Weighted Anderson clusters for a spin-(1, 1, 1, ½) Heisenberg strip with four sites, one triangle and one pentagon per cell

Each cell n ∈ ℤ has spins aₙ, bₙ, cₙ and dₙ of lengths 1, 1, 1 and ½ (ħ = 1), and

H = Σₙ [aₙ·bₙ + 1.5 (aₙ·cₙ + bₙ·cₙ + aₙ·dₙ + dₙ·bₙ₊₁) + bₙ·aₙ₊₁].

Bound the ground-state energy per cell, e, by sharing each coupling among its copies in a finite cluster, equally and then optimally.

Gaps come from the printed, rounded bounds.

If the translates of K add up to H, then e is at least K's lowest level. All bounds are verified and rounded outwards. On the consecutive sites a₁, b₁, c₁, d₁, a₂, b₂ (written a₁…b₂), equal shares give

K = (1/2) (a₁·b₁ + a₂·b₂) + (3/2) (a₁·c₁ + b₁·c₁ + a₁·d₁ + d₁·b₂) + b₁·a₂.

The lowest sectors of K begin at −8.2363 for total spin ½ (21 multiplets), −7.319 for 3/2 (30), −5.565 for 5/2 (25) and −2.535 for 7/2 (14). So e ≥ −8.237.

The lowest multiplet has ⟨a₁·b₁⟩ = 0.84 and ⟨a₂·b₂⟩ = −1.32. To first order, moving part of a positive coupling to a copy with a higher mean raises the level. Optimizing and rounding gives

K = 1.1 a₁·b₁ − 0.1 a₂·b₂ + 1.5 a₁·c₁ + 1.5 b₁·c₁ + 1.5 a₁·d₁ + 1.5 d₁·b₂ + b₁·a₂.

The lowest sectors of K begin at −7.183 for total spin ½, −7.2101 for 3/2, −5.842 for 5/2 and −2.685 for 7/2. So e ≥ −7.211. This cluster's −7.200 in the table below uses the shares before rounding.

Matrix-product states of bond dimension χ give e ≤ −5.374 (χ = 2), −6.091 (χ = 4), −6.289 (χ = 8), −6.387 (χ = 16), −6.447 (χ = 32) and −6.460 (χ = 48). For 9 of the 14 clusters tried, picked by their results, the table has the lower bound with equal shares, that level's total spin, and the bound with optimized shares. A gap is the distance to −6.460 as a fraction of |e| ≈ 6.460.

cluster | spins | states | equal shares | total spin | gap | optimized | gap | time
a₁…b₂ | 6 | 486 | −8.237 | ½ | 28% | −7.200 | 11% | 0.04 s
b₁…d₂ | 7 | 972 | −7.700 | 0 | 19% | −7.404 | 15% | 0.06 s
c₁…a₃ | 7 | 972 | −7.404 | degenerate | 15% | −7.404 | 15% | 0.02 s
d₁…b₃ | 7 | 972 | −8.201 | 0 | 27% | −7.010 | 8.5% | 0.09 s
a₁…c₂ | 7 | 1458 | −7.111 | ½ | 10% | −7.108 | 10% | 0.05 s
a₁…d₂ | 8 | 2916 | −7.141 | 0 | 11% | −6.960 | 7.7% | 0.1 s
d₁…d₃ | 9 | 5832 | −6.910 | ½ | 7.0% | −6.858 | 6.2% | 0.2 s
a₁…a₃ | 9 | 8748 | −6.938 | 1 | 7.4% | −6.791 | 5.1% | 0.4 s
d₁…a₄ | 10 | 17496 | −6.985 | ½ | 8.1% | −6.783 | 5.0% | 0.9 s

So −6.783 ≤ e ≤ −6.460. The lower bound comes from the row d₁…a₄, whose shares are listed below. The cluster b₁…d₂, which cuts a₁·b₁, a₁·c₁, a₁·d₁, d₀·b₁ on the left and d₂·b₃, b₂·a₃ on the right, leaves an optimized gap of 0.944, which is 1.7 times the 0.550 of d₁…b₃, which cuts a₁·d₁, b₁·a₂ on the left and a₃·c₃, b₃·c₃, a₃·d₃, b₃·a₄ on the right. On a₁…d₂ optimizing gains 0.181. With the rest kept equal, reweighting aₙ·bₙ alone recovers 32% of the unrounded gain; aₙ·cₙ, bₙ·cₙ and aₙ·dₙ alone, 86% (separate gains need not add up).

On d₁…a₄, the rounded shares below, listed from left to right, prove e ≥ −6.783. At the optimum, some state of the lowest level gives all copies of a term one mean. The means are uncertified.

term | copies' means at equal shares | new shares | common mean at the optimum | trial state
aₙ·bₙ | 0.25, 0.31 | 0.15, 0.85 | 0.225 | 0.205
aₙ·cₙ | −1.28, −1.29 | 0.29, 1.21 | −1.226 | −1.199
bₙ·cₙ | −1.24, −1.15 | 0.27, 1.23 | −1.198 | −1.202
aₙ·dₙ | −0.84, −0.91 | 0.94, 0.56 | −0.723 | −0.661
dₙ·bₙ₊₁ | −0.91, −0.51 | 0.11, 1.39 | −0.703 | −0.660
bₙ·aₙ₊₁ | −0.86, −1.49 | 0.57, 0.43 | −1.231 | −1.082

With coupling J on aₙ·bₙ and bₙ·aₙ₊₁, the cluster a₁…b₂ has these rounded best shares. The upper bounds use χ ≤ 16.

J | equal-share bound | shares of aₙ·bₙ | e ≥ | e ≤
0.25 | −6.990 | 0.5, −0.25 | −6.445 | −6.164
0.5 | −7.388 | 0.75, −0.25 | −6.652 | −6.128
1.5 | −9.140 | 1.5, 0 | −8.088 | −6.942
2 | −10.087 | 1.75, 0.25 | −9.151 | −7.701